An electron and a repulsive charge in a hard sphere with an electric field

In atomic units and without spin, H = ½p² + 1/r + z in the continuum ball r < 2, with ψ = 0 at its wall. Enclose E, the lowest level with L_z = 1. Levels are counted within that sector.

Bounds are rounded outwards (lower ones and floors down, upper ones up). Gaps come from the printed numbers.

Split off U = z, which is at least −2 in the ball. The rest separates, and local energies bound its first levels:
level | orbital | at least | with U = −2
1 | 2p | 3.430 | 1.430
2 | 3d | 4.961 | 2.961
3 | 4f | 6.858 | 4.858
4 | 3p | 8.619 | 6.619

Try f = r(2 − r)Y(1, 1), where Y(ℓ, m) are normalized spherical harmonics with Condon–Shortley signs.
  zY(1, 1) = r[(√5/5)Y(2, 1)], and ⟨r⟩ = 5/4.
With ⟨½p²⟩ = 21/8 and ⟨1/r⟩ = 7/8, E ≤ 2.625 + 0.875 ≤ 3.500, and the variance is 2.083. Temple's bound E ≥ ⟨H⟩ − variance/(ρ − ⟨H⟩) needs a floor ρ under level 2 but above ⟨H⟩, and 2.961 is too low.

To raise it, replace U by sU − 2(1 − s), so that every level rises with s. A floor ρ for one level then stays valid at larger s. There, each negative root of (H − ρ)v = μ(H − ρ)²v in a basis gives a floor ρ + 1/μ for one of the levels below (Lehmann). With 105 polynomials, and each s chosen beforehand from their Ritz values:
s | floor used | new floors, from level 1 | seconds, given the matrices
0.85 | 6.619 for level 4 | 2.987, 4.640, 6.554 | 0.004
1 | 6.554 for level 3 | 3.234, 4.931 | 0.003
With ρ = 4.931 as the floor for level 2, the single function f gives about 3.5000 − 2.083/1.431, so E ≥ 2.0. Three orthogonal functions, each normalized, do better:
function | row of H | row of H² | coefficient
r(2 − r)Y(1, 1) | 3.5000, 0.5774, 0 | 14.333, 5.196, 1.358 | 10
r²(2 − r)Y(2, 1) | 0.5774, 5.2500, 1.4475 | 5.196, 36.123, 49.712 | −6
r²(2 − r)(r − 7/5)Y(2, 1) | 0, 1.4475, 12.9643 | 1.358, 49.712, 270.405 | 1
That mixture has ⟨H⟩ ≈ 465.3063/137 ≈ 3.3964, ⟨H²⟩ ≈ 1811.229/137 ≈ 13.221 and variance 1.69, so 2.2 ≤ E ≤ 3.4.

Lehmann's lower bound is Temple's for the best mixture. Here it and Ritz's upper bound use polynomials in r, x, y and z that vanish at the wall, and Δ ≈ 1.70 is the distance to level 2.
degree | functions | Lehmann from 4.931 | Ritz | gap/Δ | seconds, given the matrices
2 | 1 | 2.0 | 3.6 | 0.94 | 0.002
3 | 3 | 2.78 | 3.32 | 0.32 | 0.003
4 | 6 | 3.221 | 3.241 | 0.012 | 0.003
5 | 10 | 3.2301 | 3.2348 | 0.0028 | 0.002
6 | 15 | 3.23427 | 3.23441 | 8.2e-5 | 0.003
8 | 28 | 3.2343805 | 3.2343816 | 6.5e-7 | 0.003
The first floor, 2.961, is below E itself.

The best function has ⟨z⟩ ≈ −0.376 (f has 0), and its largest weights are 0.8879 on Y(1, 1), 0.1084 on Y(2, 1), 0.0036 on Y(3, 1), 5.1e-5 on Y(4, 1) and 3.8e-7 on Y(5, 1) (uncertified).

Scaling the applied field:
factor | steps in s | level 2's floor before | after | lower | upper
0.1 | 1 | 4.761 | 4.961 | 3.42835 | 3.42836
0.3 | 1 | 4.361 | 4.959 | 3.41204 | 3.41205
0.7 | 1 | 3.561 | 4.948 | 3.33225 | 3.33226
1 | 2 | 2.961 | 4.931 | 3.23438 | 3.23439
1.3 | 2 | 2.361 | 4.903 | 3.10779 | 3.10780